One electron on the bare nuclei of C₄H₃F (SMILES C#C/C=C\F)

The 8 nuclei of C₄H₃F are fixed by this idealized Z-matrix, in bohr and degrees:
C1
C2 C1 2.25
C3 C2 2.7 C1 180
C4 C3 2.5 C2 122
F5 C4 2.55 C3 123 C2 0
H6 C1 2 C2 180
H7 C3 2.05 C2 118 C4 180
H8 C4 2.05 C3 126 C2 180
One nonrelativistic electron in ℝ³ has H = −½Δ − Σ Zᵢ/rᵢ in atomic units. We enclose the deepest levels of this ion, C₄H₃F³⁵⁺.

Bounds are rounded outwards (lower ones down, upper ones up). Percentages come from the printed numbers.

Near a nucleus Z, the other 7 attract by Φ + U₁ + U₂ + …, where the multipole Uₗ has the angular mean square (Mₗrˡ)²/(2l+1), so M₁ is the field. Its 1s level should be near e = −Z²/2 − Φ. Distances are shown rounded, but all sums use them unrounded.
C1: Φ = 6/2.25 + 6/4.95 + 6/6.62 + 9/6.83 + 1/2 + 1/6.18 + 1/8.62 ≈ 6.880, so e ≈ −24.880. The fields, 1.2 from C2, 0.25 from H6, 0.24 from C3, 0.19 from F5 and 3 more, combine to M₁ = 1.50; M₂ = 0.735 and M₃ = 0.184.
C2: Φ = 6/2.25 + 6/2.7 + 6/4.55 + 9/5.32 + 1/4.25 + 1/4.09 + 1/6.48 ≈ 8.533, so e ≈ −26.533. The fields, 1.2 from C1, 0.82 from C3, 0.32 from F5, 0.29 from C4 and 3 more, combine to M₁ = 0.392; M₂ = 0.904 and M₃ = 0.123.
C3: Φ = 6/4.95 + 6/2.7 + 6/2.5 + 9/4.44 + 1/6.95 + 1/2.05 + 1/4.06 ≈ 8.740, so e ≈ −26.740. The fields, 0.96 from C4, 0.82 from C2, 0.46 from F5, 0.24 from C1 and 3 more, combine to M₁ = 1.16; M₂ = 0.543 and M₃ = 0.274.
C4: Φ = 6/6.62 + 6/4.55 + 6/2.5 + 9/2.55 + 1/8.54 + 1/3.95 + 1/2.05 ≈ 9.013, so e ≈ −27.013. The fields, 1.4 from F5, 0.96 from C3, 0.29 from C2, 0.24 from H8 and 3 more, combine to M₁ = 1.28; M₂ = 0.654 and M₃ = 0.341.
F5: Φ = 6/6.83 + 6/5.32 + 6/4.44 + 6/2.55 + 1/8.45 + 1/6.28 + 1/3.80 ≈ 6.251, so e ≈ −46.751. The fields, 0.92 from C4, 0.30 from C3, 0.21 from C2, 0.13 from C1 and 3 more, combine to M₁ = 1.49; M₂ = 0.422 and M₃ = 0.147.

Cutting space into disjoint balls and their exterior, with Neumann conditions, lowers every level. For a nucleus alone in a ball of radius d, the slopes of hydrogen's regular s and p solutions at Zd give floors, in units of Z²: F (d = 1.2) has its first two levels above −0.501×81 and −0.136×81; C (d = 0.9) has its first two levels above −0.504×36 and −0.183×36; H (d = 0.6) has no level under −2.557. In F5's ball the others attract by at most Σ Z/(distance − 1.2) ≈ 6/5.63 + 6/4.12 + 6/3.24 + 6/1.35 + 1/7.25 + 1/5.08 + 1/2.60, which rounds up to 9.6. The exterior's potential is harmonic, so it is lowest on some ball's surface. For each ball, here are that attraction, the floors under its first two levels, and the floor under the potential on its surface.
ball | others | first | second | surface
C1 | 9.8 | −28.0 | −16.4 | −16.5
C2 | 12.3 | −30.5 | −18.9 | −19.0
C3 | 12.5 | −30.7 | −19.1 | −19.2
C4 | 13.3 | −31.5 | −19.9 | −20.0
F5 | 9.6 | −50.2 | −20.7 | −17.1
H8 (the worst H) | 10.8 | −13.4 | – | −12.5
So at most 5 levels lie under ρ = −20.7, set by F5's second level, and the ground energy is at least −50.2, against −648 for the united atom.

With that count, Temple's lower bound lies about σ²/(−20.7 − e) under the energy of a trial function with variance σ². A plain 1s has σ² ≈ M₁²/Z² + 9M₂²/2Z⁴ + 45M₃²/Z⁶. The factor 1 + Σ Uₗ(1/(lZ²) + r/((l+1)Z)), over l ≤ L, cancels those multipoles and gains about 9M₁²/4Z⁴ + 15M₂²/2Z⁶ + 525M₃²/8Z⁸.
C1: σ² ≈ 1.50²/36 + 0.735²/288 + 0.184²/1037 ≈ 0.064, and with every remainder bounded it is at most 0.066, costing 0.066/4.18 = 0.016. Polarizing gains 0.0039 + 8.7×10⁻⁵ + 1.3×10⁻⁶, and leaves σ² ≤ 0.0029, 0.00029, 0.00022 for L = 1, 2, 3.
C2: σ² ≈ 0.392²/36 + 0.904²/288 + 0.123²/1037 ≈ 0.0071, and with every remainder bounded it is at most 0.0073, costing 0.0073/5.83 = 0.0013. Polarizing gains 0.00027 + 0.00013 + 5.9×10⁻⁷, and leaves σ² ≤ 0.0030, 4.7×10⁻⁵, 3.0×10⁻⁵ for L = 1, 2, 3.
C3: σ² ≈ 1.16²/36 + 0.543²/288 + 0.274²/1037 ≈ 0.038, and with every remainder bounded it is at most 0.039, costing 0.039/6.04 = 0.0065. Polarizing gains 0.0023 + 4.7×10⁻⁵ + 2.9×10⁻⁶, and leaves σ² ≤ 0.0013, 0.00016, 6.2×10⁻⁵ for L = 1, 2, 3.
C4: σ² ≈ 1.28²/36 + 0.654²/288 + 0.341²/1037 ≈ 0.047, and with every remainder bounded it is at most 0.048, costing 0.048/6.31 = 0.0076. Polarizing gains 0.0028 + 6.9×10⁻⁵ + 4.5×10⁻⁶, and leaves σ² ≤ 0.0019, 0.00026, 9.6×10⁻⁵ for L = 1, 2, 3.
F5: σ² ≈ 1.49²/81 + 0.422²/1458 + 0.147²/11810 ≈ 0.028, and with every remainder bounded it is at most 0.028, costing 0.028/26.1 = 0.0011. Polarizing gains 0.00076 + 2.5×10⁻⁶ + 3.3×10⁻⁸, and leaves σ² ≤ 0.00016, 6.9×10⁻⁶, 4.5×10⁻⁶ for L = 1, 2, 3.

Lehmann's method treats the 5 functions together: if (H−λ)(H−ρ) is negative on the span of m of them, m levels lie between λ and ρ. Terms between sites are bounded by Cauchy–Schwarz. This and Ritz's upper bounds take 0.5 s of interval arithmetic. The table has each level's enclosure without polarization, its widths before rounding as L grows, and the best enclosure.
level | near | L=0 | widths at L=1, 2, 3 | best | width/Φ
1 | F5 | [−46.7525, −46.7513] | 6×10⁻⁶, 2×10⁻⁷, 1×10⁻⁷ | [−46.7521409, −46.7521407] | 3×10⁻⁶%
2 | C4 | [−27.0201, −27.0125] | 0.0003, 5×10⁻⁵, 2×10⁻⁵ | [−27.01545, −27.01541] | 0.0004%
3 | C3 | [−26.7468, −26.7402] | 0.0002, 4×10⁻⁵, 2×10⁻⁵ | [−26.74270, −26.74267] | 0.0003%
4 | C2 | [−26.5348, −26.5334] | 0.0005, 1×10⁻⁵, 1×10⁻⁵ | [−26.53387, −26.53385] | 0.0002%
5 | C1 | [−24.896, −24.880] | 0.0007, 7×10⁻⁵, 6×10⁻⁵ | [−24.88427, −24.88420] | 0.001%

The C levels spread over at least 2.13, from C4 up to C1. To more digits C1's e is in [−24.8801510, −24.8801509], so level 5 lies between 0.00404 and 0.00412 below it. The balls' −50.2 was 7.4% too low.